Diffusion coefficient of an exclusion process whose hops depend on four neighbours

Each site of an infinite chain is empty (0) or holds a particle (1). Strings of adjacent sites change at these rates:
001000 ⇌ 000100: 5 both ways
001001 ⇌ 000101: 1 both ways
001010 ⇌ 000110: 1 both ways
001011 ⇌ 000111: 1 both ways
011000 ⇌ 010100: 1 both ways
011001 ⇌ 010101: 3 both ways
011010 ⇌ 010110: 3 both ways
011011 ⇌ 010111: 5 both ways
101000 ⇌ 100100: 1 both ways
101001 ⇌ 100101: 3 both ways
101010 ⇌ 100110: 3 both ways
101011 ⇌ 100111: 5 both ways
111000 ⇌ 110100: 1 both ways
111001 ⇌ 110101: 5 both ways
111010 ⇌ 110110: 5 both ways
111011 ⇌ 110111: 5 both ways
In equilibrium the sites are independent, and 0, 1 have probabilities 3/4, 1/4. Particles are conserved, so there is no gap: if nothing else is conserved, hydrodynamics predicts that a wave of small wave number k relaxes at the rate Dk². Bound the Green–Kubo coefficient D.

Bounds are rounded outwards (lower ones down, upper ones up). Percentages come from the printed bounds, and the one after “at least” is rounded down.

The density is 1/4, and the particle number's variance per site is χ = 3/16. By the Varadhan–Spohn formula, Dχ is the infimum of ΣPc(d + δG)². The sum is over the forward moves, of probability P, rate c and particle displacement d, and δG is the change in any weighted count G of local patterns. G = 0 gives Dχ ≤ (243/4096)(5) + (81/4096) + (81/4096) + (27/4096) + (81/4096) + (27/4096)(3) + (27/4096)(3) + (9/4096)(5) + (81/4096) + (27/4096)(3) + (27/4096)(3) + (9/4096)(5) + (27/4096) + (9/4096)(5) + (9/4096)(5) + (3/4096)(5) = 33/64, so D ≤ 11/4.

Upper bounds. Let N count a pattern, with * for any site. Scaling one count optimally removes b²/A, where b = ΣPc·d·δG and A = ΣPc·δG². For G = N(1**11) − N(11**1), the flux Pc, in units of 1/524288, splits by (d, δG) as (1, −2): 729, (1, −1): 19062, (1, 0): 203592, (1, 1): 45738, (1, 2): 1215. The distinct gains from a pattern of up to 5 sites that contains no 0, alone or less its mirror image:
G | b | A | D ≤
N(1*11) | 27/2048 | 0.06976 | 2.737
N(1**11) | 27/1024 | 0.1096 | 2.717
N(1*111) | 81/16384 | 423/16384 | 2.745
N(1*11) − N(11*1) | 27/1024 | 297/2048 | 2.725
N(1**11) − N(11**1) | 27/512 | 567/4096 | 2.643
N(1*111) − N(111*1) | 81/8192 | 0.04192 | 2.738
Together, N(1**11) − N(11**1), N(1*11) − N(11*1) and N(1*111) − N(111*1) have A = [[567/4096,−297/8192,0.02616], [−297/8192,297/2048,243/8192], [0.02616,243/8192,0.04192]] and b = (27/512, 27/1024, 81/8192). The weights −A⁻¹b = (−0.563, −0.405, 0.402) remove b·A⁻¹b, and give D ≤ 2.556.

Lower bounds. Take other reversible rates a, of either sign, on the same moves, such that forward minus backward rates in a window equal h(window less its last site) − h(window less its first). Then ΣPa·δG = 0 for every G, and Cauchy–Schwarz gives Dχ ≥ (ΣPad)²/Σ(Pa²/c).
With each rule padded to 6 sites, take a = 11 for 001000→000100, 6 for 001001→000101, 5 for 001010→000110, 7 for 001011→000111, 5 for 011000→010100, 6 for 011010→010110, 8 for 011011→010111, 6 for 101000→100100, 1 for 101001→100101, 2 for 101011→100111, 7 for 111000→110100, 2 for 111001→110101, 8 for 111010→110110, 10 for 111011→110111, and otherwise 0. Then h = 11[**1**] − 5[**1*1] − 6[**11*] + 7[**111] + 5[*1**1] + [*1*1*] − 7[*1*11] − 6[*11**] + 7[*111*] + 5[1**1*] − 5[1*1**] − 7[11*1*] + 7[111**], where brackets test a pattern. So Dχ ≥ (327/256)²/(93/20), and D ≥ 1.871.

Optimizing over all patterns, or all such rates, within a window:
sites | independent choices of a | D ≥ | D ≤ | seconds
2 | – | – | 2.750 | <0.01
3 | – | – | 2.750 | <0.01
4 | – | – | 2.725 | <0.01
5 | – | – | 2.556 | 0.01
6 | 4 | 1.872 | 2.379 | 0.04
7 | – | – | 2.331 | 0.1
8 | 10 | 2.007 | 2.305 | 0.7
10 | 32 | 2.106 | – | 1

So 2.106 ≤ D ≤ 2.305, a width of 8.6% of the upper bound. The uncorrelated estimate G = 0 is too high by at least 19%. With the same rates at other densities (a on 8 sites, G on 7):
density | bound from G = 0 | D ≥ | D ≤
1/28 | 4.469 | 4.431 | 4.446
1/10 | 3.704 | 3.469 | 3.567
1/2 | 3.000 | 2.403 | 2.639
3/4 | 4.250 | 4.099 | 4.163